Ising network of five spins with a staggered mode

With Pauli matrices X, Y, Z, and no cut-off on the quanta, whose energy is the unit,
H = h + a†a + gV(a + a†), g = 0.2,
h = 0.25(X₁ + X₂ + X₃ + X₄ + X₅) + Z₁Z₂ + Z₂Z₃ + Z₂Z₄ + Z₂Z₅ + Z₄Z₅,
V = Z₁ − Z₂ + Z₃ + Z₄ + Z₅.
Enclose the lowest energy E.

Bounds are rounded outwards (lower ones down, upper ones up). Gaps come from the printed numbers.

h has the lowest level −3.451. With |A|² = A†A, dropping |a + gV|² leaves h − 0.04V² ≥ −4.221, where
V² = 5 − 2(Z₁Z₂ − Z₁Z₃ − Z₁Z₄ − Z₁Z₅ + Z₂Z₃ + Z₂Z₄ + Z₂Z₅ − Z₃Z₄ − Z₃Z₅ − Z₄Z₅).
The bound ignores the commutators
C = [h, V] = −0.5i(Y₁ − Y₂ + Y₃ + Y₄ + Y₅),
D = [V, C] = −X₁ − X₂ − X₃ − X₄ − X₅,
C†C = 1.25 − 0.5(Y₁Y₂ − Y₁Y₃ − Y₁Y₄ − Y₁Y₅ + Y₂Y₃ + Y₂Y₄ + Y₂Y₅ − Y₃Y₄ − Y₃Y₅ − Y₄Y₅).

Eigenstates have ⟨[H, Va]⟩ = ⟨(C − V)a − gV²⟩ = 0. Adding cg times this and its adjoint turns the square into |a + g(1 − c)V − gcC|², and leaves h − g²[(1 + c²)V² − c(1 − c)D + c²C†C]. Its lowest level, a lower bound on E for any c, is at least −4.220 at c = 0.01, −4.220 at 0.02, −4.220 at 0.03, −4.220 at 0.05 and −4.224 at 0.1 (near the best of eleven values tried, 10 ms in all). For c = 0.03 the operator is
h − 0.040036V² + 0.001164D − 0.000036C†C = −0.200225 + 0.248836(X₁ + X₂ + X₃ + X₄ + X₅) + 0.000018(Y₁Y₂ − Y₁Y₃ − Y₁Y₄ − Y₁Y₅ + Y₂Y₃ + Y₂Y₄ + Y₂Y₅ − Y₃Y₄ − Y₃Y₅ − Y₄Y₅) + 1.080072(Z₁Z₂ + Z₂Z₃ + Z₂Z₄ + Z₂Z₅) − 0.080072(Z₁Z₃ + Z₁Z₄ + Z₁Z₅ + Z₃Z₄ + Z₃Z₅) + 0.919928Z₄Z₅.

The adiabatic bound works with the coordinate q = (a + a†)/2 instead. The zero-point energy of an oscillator of frequency κ gives a†a ≥ (1 − κ²)q² − (1 − κ)/2, and what is left can be minimized at each q. The lowest level of h + 0.4qV is concave in q, so it lies above its chords, and its slope is at most 2 in size. At q = 0, ±0.2, …, ±1.2 it is at least −3.452, −3.762, −4.099, −4.452, −4.817, −5.189, −5.568. With κ = 0.25 the worst piece is −3.294 − 1.895q + 0.9375q² − 0.375, at q ≈ 1.011, so E ≥ −4.627. A finer and wider grid gives −4.627 at κ = 0.25, and a coherent state at q = 0.95 gives E ≤ −4.192.

Ritz gives −3.912 with 1 quantum, −4.100 with 2, −4.1974 with 4 and −4.2051716 with 8. From below, E ≥ x if every 32×32 pivot Fₙ = h + n − x − (n + 1)g²VFₙ₊₁⁻¹V is positive, where a completed square shows Fₙ ≥ n/2 for large n. With that and Ritz at 18 quanta, E is in [−4.2051762, −4.2051761] (40 ms). Relative to the shift from h's level (≈ 0.754) the gaps are 2.1% (square), 2.0% (commutator) and 56% (adiabatic).

uncertified means | h | V² | D | C†C
lowest level at c = 0 | −3.35 | 21.80 | 1.60 | 1.18
at c = 0.03 | −3.35 | 21.83 | 1.60 | 1.18
Ritz state, with ⟨a†a⟩ ≈ 0.86 | −3.33 | 22.06 | 1.50 | 1.26

As g varies, with the lower bounds on the left:
g | square | commutator (c) | adiabatic (κ) | E | coherent state
0.05 | −3.492 | −3.492 (0.05) | −3.651 (0.8) | [−3.490, −3.489] | −3.480
0.1 | −3.620 | −3.619 (0.05) | −3.901 (0.6) | [−3.614, −3.613] | −3.601
0.15 | −3.855 | −3.854 (0.05) | −4.215 (0.4) | [−3.843, −3.842] | −3.829
0.2 | −4.221 | −4.220 (0.03) | −4.627 (0.25) | [−4.206, −4.205] | −4.192
0.3 | −5.378 | −5.377 (0.02) | −5.830 (0.1) | [−5.364, −5.363] | −5.356
0.4 | −7.082 | −7.082 (0.01) | −7.554 (0.05) | [−7.072, −7.071] | −7.068